Bounds on the addition energy of a nine-site piece of the triangular lattice in the Hubbard model

The sites, with one orbital each, lie on a triangular grid:

 1   2   3
   4   5   6
 7   8   9

The 16 nearest-neighbour bonds are 1–2–3, 4–5–6, 7–8–9, 1–4, 2–4, 2–5, 3–5, 3–6, 4–7, 4–8, 5–8, 5–9 and 6–9. The Hamiltonian is H = −t Σ hᵢⱼ + U Σ nᵢ↑nᵢ↓, where hᵢⱼ = Σσ (c†ᵢσ cⱼσ + h.c.) hops along a bond. Here t = −1 and U = 8, so energies are in units of |t|.

E(N) is the lowest energy of this finite lattice model with N electrons and any spin. We bound Δ = E(8) + E(6) − 2E(7).

Bounds are rounded outwards (lower ones down, upper ones up). Differences and percentages come from the printed numbers.

The one-electron levels are −2 (twice), −1.4142, −1.1513, −0.5097, 0, 1.4142, 1.7371 and 3.9239, so seven free electrons leave an open shell, with one in the orbital at −1.1513. Site by site, the frontier orbital is (0.22, 0.26, 0.36, −0.52, −0.37, −0.31, 0.22, 0.26, 0.36) at −1.1513.

energy | N = 6 | N = 7 | N = 8 | second difference
free electrons | −10.8284 | −11.9797 | −13.1310 | 0.0000
least interaction energy | 0 | 0 | 0 | 0
best determinant found (upper bounds) | −7.075 | −6.092 | −4.727 | 0.382
Lanczos vector (upper bounds) | −7.605 | −7.010 | −5.746 | 0.669

The Lanczos vectors have spins 0, 1/2 and 0. To prove Δ > 0, lower bounds on E(6) and E(8) must add up to more than 2×(−7.010) = −14.020. For each N we minimize ⟨H⟩ over moments for which ⟨A†B⟩ is a positive semidefinite matrix and ⟨A†(Σnᵢ − N)⟩ = 0, averaging over the symmetry (1↔7, 2↔8, 3↔9), and verify the dual solution in interval arithmetic. For N = 7 every multiplet has a member with total Sᶻ = ½, so that is fixed too. Rung 0 draws A and B from 1, cᵢσ, nᵢ, nᵢ↑nᵢ↓, cᵢ↑cᵢ↓ and the spins Sᵢ, and each later rung adds a family, all together with adjoints, spin-rotated images and i ↔ j.

rung | added | most moments | seconds | E(6) ≥ | E(7) ≥ | E(8) ≥ | Δ ≥ | Δ ≤
0 | – | 282 | 0.2 | −10.829 | −11.980 | −12.933 | −9.742 | 10.609
1 | nᵢ↓cᵢ↑ on the 9 sites | 402 | 0.3 | −9.279 | −9.184 | −8.071 | −3.330 | 5.017
2 | Sᶻᵢcⱼ↑ + S⁻ᵢcⱼ↓ on the 16 bonds | 1335 | 2.7 | −8.274 | −7.850 | −6.734 | −0.988 | 2.349
3 | Sᶻᵢcₖ↑ + S⁻ᵢcₖ↓ on the 16 pairs i, k two bonds apart | 3077 | 18 | −8.103 | −7.691 | −6.554 | −0.637 | 2.031
4 | c†ᵢσ cⱼσ′ and cᵢσ cⱼσ′ on the 16 bonds | 4037 | 32 | −8.098 | −7.683 | −6.530 | −0.608 | 2.015

No rung decides the sign of Δ, which the trial states put at 0.669. The last brackets on the three energies are 0.493, 0.673 and 0.784 wide, which makes that on Δ 2.623 wide, or 392% of the trial states' |Δ|.

Rung 2 gives these bounds when it is told less about the sector.

rung 2 with | E(6) ≥ | E(7) ≥ | E(8) ≥ | Δ ≥ | Δ ≤
no condition on Sᶻ | −8.274 | −7.872 | −6.734 | −0.988 | 2.393
only ⟨Σnᵢ⟩ = N | −8.274 | −7.872 | −6.734 | −0.988 | 2.393

These are some of the last rung's uncertified moments, with the symmetry-averaged trial states' in brackets.

moment | N = 6 | N = 7 | N = 8
⟨n₁⟩ | 0.648 (0.637) | 0.810 (0.832) | 0.917 (0.947)
⟨n₂⟩ | 0.674 (0.683) | 0.768 (0.771) | 0.878 (0.879)
⟨n₃⟩ | 0.657 (0.695) | 0.770 (0.759) | 0.890 (0.855)
⟨n₄⟩ | 0.681 (0.654) | 0.768 (0.787) | 0.872 (0.903)
⟨n₅⟩ | 0.720 (0.724) | 0.767 (0.741) | 0.857 (0.862)
⟨n₆⟩ | 0.641 (0.593) | 0.770 (0.747) | 0.901 (0.873)
Σ⟨nᵢ↑nᵢ↓⟩ | 0.079 (0.109) | 0.138 (0.173) | 0.245 (0.274)

Around other electron numbers, rung 2 gives:

N | E(N) ≥ | E(N) ≤ | Δ ≥ | trial Δ | Δ ≤
3 | −5.770 | −5.522 | – | – | –
4 | −7.133 | −6.703 | −0.333 | 0.424 | 1.284
5 | −7.969 | −7.460 | −0.487 | 0.612 | 1.630
6 | −8.274 | −7.605 | −0.609 | 0.740 | 2.078
7 | −7.850 | −7.010 | −0.988 | 0.669 | 2.349
8 | −6.734 | −5.746 | −0.737 | 0.838 | 2.814
9 | −4.379 | −3.644 | 1.119 | 2.954 | 4.424
10 | 0.565 | 1.412 | −0.428 | 0.882 | 2.576
11 | 6.775 | 7.350 | – | – | –